Delsarte–Yudin bounds for 34 pure states on ℂP³ with the Yukawa repulsion exp(−2r)/r

N = 34 pure states of a system with 4 levels act as classical particles. Unit vectors x and y have the distance r = √(1 − |⟨x,y⟩|²). The energy E sums exp(−2r)/r over all 561 pairs, and E₀ is its minimum.

Bounds are rounded outwards (lower ones down, upper ones up). Gaps come from the printed bounds.

Write exp(−2r)/r as f(t), with t = |⟨x,y⟩|². The zonal polynomials of ℂP³ are P₁ = (4t − 1)/3, P₂ = (15t² − 10t + 1)/6, P₃ = (56t³ − 63t² + 18t − 1)/10, P₄ = (210t⁴ − 336t³ + 168t² − 28t + 1)/15, … By the addition theorem, each structure factor S_k = 1 + (1/17) Σ_pairs P_k(t) is a sum of squares. For h = Σ c_k P_k,
E = 578 c₀ − 17 h(1) + Σ_pairs (f − h) + 17 Σ_(k≥1) c_k S_k,
so E₀ ≥ 578 c₀ − 17 h(1) if h ≤ f and c₁, c₂, … ≥ 0.

Where should h touch f? The uniform moments are ⟨t^j⟩ = 1/4, 1/10, 1/20, … If S₁ to S_m vanished, a particle's 33 partners would have Σ t^j = 34⟨t^j⟩ − 1 = 15/2, 12/5, 7/10, … up to j = m. Rule m, the Gauss or Radau quadrature for these sums, puts w partners at each root t of a polynomial. As f's derivatives are nonnegative, its Hermite interpolant there is an h ≤ f. Each has c_k ≥ 0, and proves E₀ ≥ 17 Σ w f. The last column is the rule's own 1 + Σ w P_(m+1)(t), which no real configuration can make negative. All entries are calculated from the unrounded t and w.
m | polynomial | t (w) | f(t) | lower bound | S_(m+1)
1 | 22t − 5 | 5/22 (33) | 0.1961 | 110.00 | −1.7
2 | t(25t − 8) | 0 (9.56), 8/25 (23.44) | 0.1353, 0.2331 | 114.864 | 0.38
At m = 3, 45t² − 10t − 1 has a root outside (0, 1). Rule 2 has S₄ = 2.3, S₅ = 0.11, S₆ = 1.2, S₇ = 1.0, S₈ = 1.1, and nothing negative up to k = 14, so by duality those degrees add nothing.

For an explicit h of degree 2, round the nodes to 0, 0.3, 0.3 (doubled where h is tangent). Calculated unrounded and shown to 6 decimals, f's divided differences are
order 0: 0.135335, 0.224253, 0.224253
order 1: 0.296391, 0.428213
order 2: 0.439409
h = 0.135335 + 0.296391t + 0.439409t(t − 0.3)
= 0.135335 + 0.164568t + 0.439409t²
= 0.220418 + 0.34313 P₁ + 0.175763 P₂.
Here f − h = t(t − 0.3)² f⁽³⁾(ξ)/6 ≥ 0, h(1) = 0.73931 and E₀ ≥ 114.83.

The best of 1000 numerical descents has, numerically, 7 kinds of site, with t from 0 to 0.446. Its verified energy gives 114.864 ≤ E₀ ≤ 115.148. Random positions average 132.92, so the correlation energy (the amount that the upper bound saves) is 17.77. Relative to the correlation energy, the gap is 29% at degree 1 and 1.6% at 2.

Of the remaining gap of 0.284, Σ (f − h) supplies 63.8% (all shares are uncertified, and from unrounded values). Here the trial's pairs are assigned to the relaxed optimum's nearest shell in t:
r | partners, relaxed | partners, trial | share of gap
0.825 | 23.4 | 22.82 | 38.1%
1.000 | 9.56 | 10.18 | 25.7%
The S_k supply 36.2%. Forbidding P_k at degree 2 adds the last column to the relative gap. A 0 means zero within the solvers' tolerance.
k | c_k | relaxed S_k | trial S_k | share of gap | loss
1 | 0.350 | 0 | 0.0017 | 3.6% | 219%
2 | 0.186 | 0 | 0.029 | 32.6% | 27%

No slack term can exceed the gap, so a ground state has every r ≥ 0.47 (by interval bounds on the last f − h; the trial's least is 0.744) and S₁ ≤ 0.284/(17c₁) ≤ 0.048.